Quantum Max Cut on a graph with 7 vertices and 11 edges

On 7 qubits, hᵢⱼ = (1 − SWAPᵢⱼ)/2 projects on a singlet. Bound the top eigenvalue λ of Σ hᵢⱼ over the 11 edges 1–2, 1–6, 2–3, 2–7, 3–4, 3–7, 4–5, 4–6, 5–6, 5–7, 6–7.

Bounds are rounded outwards (lower ones down, upper ones up). Percentages come from the printed bounds, and the share of λ that the matching achieves is rounded down.

Any state's score bounds λ from below. A maximum cut, {1,4,7} | {2,3,5,6}, misses 2–3, 5–6, and scores 9/2 as a product state. Singlets on the matching 1–2, 3–7, 4–5 leave 1/4 on the other edges, and score 3 + 8/4 = 5.

From above, a star of d edges has Σh ≤ (d+1)/2, so the positive parts of 2⟨h⟩ − 1 form a fractional matching. Its dual, yᵢ + yⱼ ≥ 1 with y = 1/2 on every vertex, gives λ ≤ (11 + 3.5)/2 = 7.25.

Squares of Hermitian operators are nonnegative, and expand by h² = h and {hᵢⱼ, hᵢₖ} = (hᵢⱼ + hᵢₖ − hⱼₖ)/2.
  (3 − 2(h₁₂ + h₁₆))² = 9 − 6(h₁₂ + h₁₆) − 2h₂₆, weight 1
  (2 − (h₃₄ + h₄₅ + h₄₆))² = 4 − 2(h₃₄ + h₄₅ + h₄₆) − 0.5(h₃₅ + h₃₆ + h₅₆), weight 3
  (3 − 2(h₂₃ + h₂₇ + h₃₇))² = 9 − 6(h₂₃ + h₂₇ + h₃₇), weight 1
  (3 − 2(h₅₆ + h₅₇ + h₆₇))² = 9 − 6(h₅₆ + h₅₇ + h₆₇), weight 1
The weighted sum is ≥ 0, with constant 9 + 3×4 + 9 + 9 = 39. Dropping non-edges, each coefficient of −h should reach 6:
  1–2: 6
  1–6: 6
  2–3: 6
  2–7: 6
  3–4: 3×2 = 6
  3–7: 6
  4–5: 3×2 = 6
  4–6: 3×2 = 6
  5–6: 3×0.5 + 6 = 7.5
  5–7: 6
  6–7: 6
So λ ≤ 39/6 = 6.5.

Diagonalization certifies 6.01904 ≤ λ ≤ 6.01905. Measured from the lower end, the stars are 20% off and these squares 8.0%. At level k of a hierarchy, a semidefinite program finds the best sum of squares of degree-k polynomials in Paulis or swaps:
  Pauli level 1 (21 moments): λ ≤ 8.1517, 35% off
  swap level 1 (126 moments): λ ≤ 6.1467, 2.1% off
  Pauli level 2 (126 moments): λ ≤ 6.0789, 0.99% off
  swap level 2 (231 moments, 2 s): λ ≤ 6.01905, <0.001% off

Uncertified ⟨h⟩ at swap level 1 (in brackets, the top eigenstate): 0.75 (0.84) on 1–2, 0.71 (0.63) on 1–6, 0.36 (0.18) on 2–3, 0.52 (0.57) on 2–7, 0.71 (0.71) on 3–4, 0.51 (0.55) on 3–7, 0.67 (0.68) on 4–5, 0.49 (0.54) on 4–6, 0.22 (0.07) on 5–6, 0.59 (0.56) on 5–7, 0.62 (0.67) on 6–7. The relaxation puts 7.672 on the 21 pairs within {1…7}, where a total spin ≥ 1/2 allows (7 − 1)(7 + 3)/8 = 7.5. That constraint alone gives 6.0794, closing 53% of the gap.

Total spin 7/2 scores 0. For each lower total spin S, the top eigenvalue, and its bound from swap level 1 with ⟨hS²⟩ = S(S+1)⟨h⟩ imposed:
  S = 5/2, irrep [6,1], dimension 7 − 1 = 6: x/2 ≈ 2.924, where x⁴ − 16x³ + 92x² − 224x + 194 = 0; bound 2.924
  S = 3/2, irrep [5,2], dimension 21 − 7 = 14: 4.848; bound 4.912
  S = 1/2, irrep [4,3], dimension 35 − 21 = 14: 6.019; bound 6.057
Only S = 1/2 has a bound reaching λ.

By the printed squares alone, the matching achieves 5/6.5 ≥ 76.9% of λ.